Stability against breakup of an exciton on a neutral donor with hole mass 3 and electron masses 2 and 1 in a plane

Four point charges move in a continuous plane, with H = Σ pᵢ²/2mᵢ + Σᵢ<ⱼ qᵢqⱼ/rᵢⱼ and ħ = 1. Particles 1 to 4 have charges +1, +1, −1, −1 and masses ∞, 3, 2, 1. E is the bottom of the spectrum. Labels such as 13 name groups of particles. Is there a bound state, and by how much?

All bounds are rounded outwards (lower ones down, upper ones up), with T and the required −V rounded up. Percentages come from the printed numbers and, except the first trial function's, are rounded down.

By the HVZ theorem the continuum starts at the lowest breakup into two fragments. A trial energy proves binding only against lower bounds on those. A fragment with no attraction counts as 0, and a pair with attraction −g/r and ν = 1/mᵢ + 1/mⱼ has −2g²/ν. Triples are bounded below by a verified local energy (Barta) or by their pairs. Upper bounds come from Gaussians or from their own breakups. Rounded outwards:
13: g = 1, ν = 0.5, energy −4
14: g = 1, ν = 1, energy −2
23: g = 1, ν = 5/6, energy −2.4
24: g = 1, ν = 4/3, energy −1.5
123: [−4.0830, −4.0580], at least 1.4% below its pair 13
124: [−2.1627, −2.1407], at least 7.0% below its pair 14
134: [−4.0141, −4.0006], at least 0.015% below its pair 13
234: [−2.4188, −2.4090], at least 0.37% below its pair 23

The breakups are:
fragments | their charges | energy
13 + 24 | 0, 0 | −5.5
14 + 23 | 0, 0 | −4.4
123 + 4 | +1, −1 | [−4.0830, −4.0580]
134 + 2 | −1, +1 | [−4.0141, −4.0006]
234 + 1 | −1, +1 | [−2.4188, −2.4090]
124 + 3 | +1, −1 | [−2.1627, −2.1407]
12 + 34 | +2, −2 | 0
The lowest is 13 + 24.

A first trial function is exp(−Σ aᵢⱼrᵢⱼ²), with a₁₃ = 6.3, a₁₄ = 0.011, a₂₃ = 0.015, a₂₄ = 0.88 and the rest zero. Its kinetic energy is Σaν ≈ (6.3 × 0.5 + 0.011 × 1 + 0.015 × 5/6 + 0.88 × 4/3) ≈ 4.35. Each ⟨1/r⟩ is √(2π/Ω), where Ω is the pair's resistance in a network of conductances aᵢⱼ: Ω₁₂ = 38.72, Ω₁₃ = 0.1586, Ω₁₄ = 38.89, Ω₂₃ = 38.69, Ω₂₄ = 1.128, Ω₃₄ = 38.87. The potential energy is 0.4028 − 6.294 − 0.4019 − 0.4030 − 2.360 + 0.4021 ≈ −8.65. The total, about −4.30, is 22% short of −5.5000.

Sums of such Gaussians, with every aᵢⱼ locally optimized as a random search adds terms, under a growing cap on their widths, give in ball arithmetic the upper bounds U. Margins are relative, and rounded down.
Gaussians | U | margin below −5.5000 | seconds
1 | −4.31 | −21.7% | 0.09
3 | −5.20 | −5.46% | 0.3
8 | −5.46 | −0.728% | 0.8
20 | −5.6840 | 3.34% | 1.5
60 | −5.7440 | 4.43% | 3.3
200 | −5.7512 | 4.56% | 11

U first passes −5.5000 with 20 Gaussians. The system is bound, by at least 0.251. A separate splitting of H into triples gives E ≥ −6.807, so the binding energy is at most 1.31.

In the last trial state (⟨1/r⟩ is rounded so as to raise the energy, and ⟨r⟩ is uncertified):
pairs | qᵢqⱼ | ⟨1/r⟩ | ⟨r⟩ | ⟨r⟩ of the pair alone
12 | +1 | 2.1039 | 0.702 | –
13 | −1 | 7.1810 | 0.291 | 0.250
14 | −1 | 2.5802 | 0.766 | 0.500
23 | −1 | 2.8829 | 0.689 | 0.417
24 | −1 | 2.9168 | 0.662 | 0.667
34 | +1 | 1.9547 | 0.842 | –
Its potential energy is thus V ≤ −11.502, and its kinetic energy is found to be T ≤ 2.1260/m₂ + 7.1572/m₃ + 1.4641/m₄. For other masses the same state, best dilated, gives E ≤ −V²/(4T). That proves binding if it's below each breakup whose fragments don't have opposite charges, since a 1/r tail binds any that do. For example:
change | T | E ≤ | those breakups ≥ | verdict
m₂ × 0.5 | 6.4601 | −5.119 | −5.200 (13 + 24) | undecided
m₂ × 0.9 | 5.8302 | −5.672 | −5.460 (13 + 24) | bound
m₂ × 1.1 | 5.6870 | −5.815 | −5.535 (13 + 24) | bound
m₂ × 2 | 5.3971 | −6.128 | −5.715 (13 + 24) | bound
m₃ × 0.5 | 9.3300 | −3.544 | −3.500 (13 + 24) | bound
m₃ × 0.9 | 6.1490 | −5.378 | −5.100 (13 + 24) | bound
m₃ × 1.1 | 5.4261 | −6.095 | −5.900 (13 + 24) | bound
m₃ × 2 | 3.9621 | −8.347 | −9.500 (13 + 24) | undecided
m₄ × 0.5 | 7.2155 | −4.583 | −4.858 (13 + 24) | undecided
m₄ × 0.9 | 5.9141 | −5.592 | −5.385 (13 + 24) | bound
m₄ × 1.1 | 5.6183 | −5.886 | −5.610 (13 + 24) | bound
m₄ × 2 | 5.0194 | −6.589 | −6.400 (13 + 24) | bound
At the original masses it's enough that −V ≥ 11.249 > √(4 × 5.7514 × 5.5000). The repulsions add up to at most 4.059 and can only raise thresholds, so they could all be 6.2% stronger.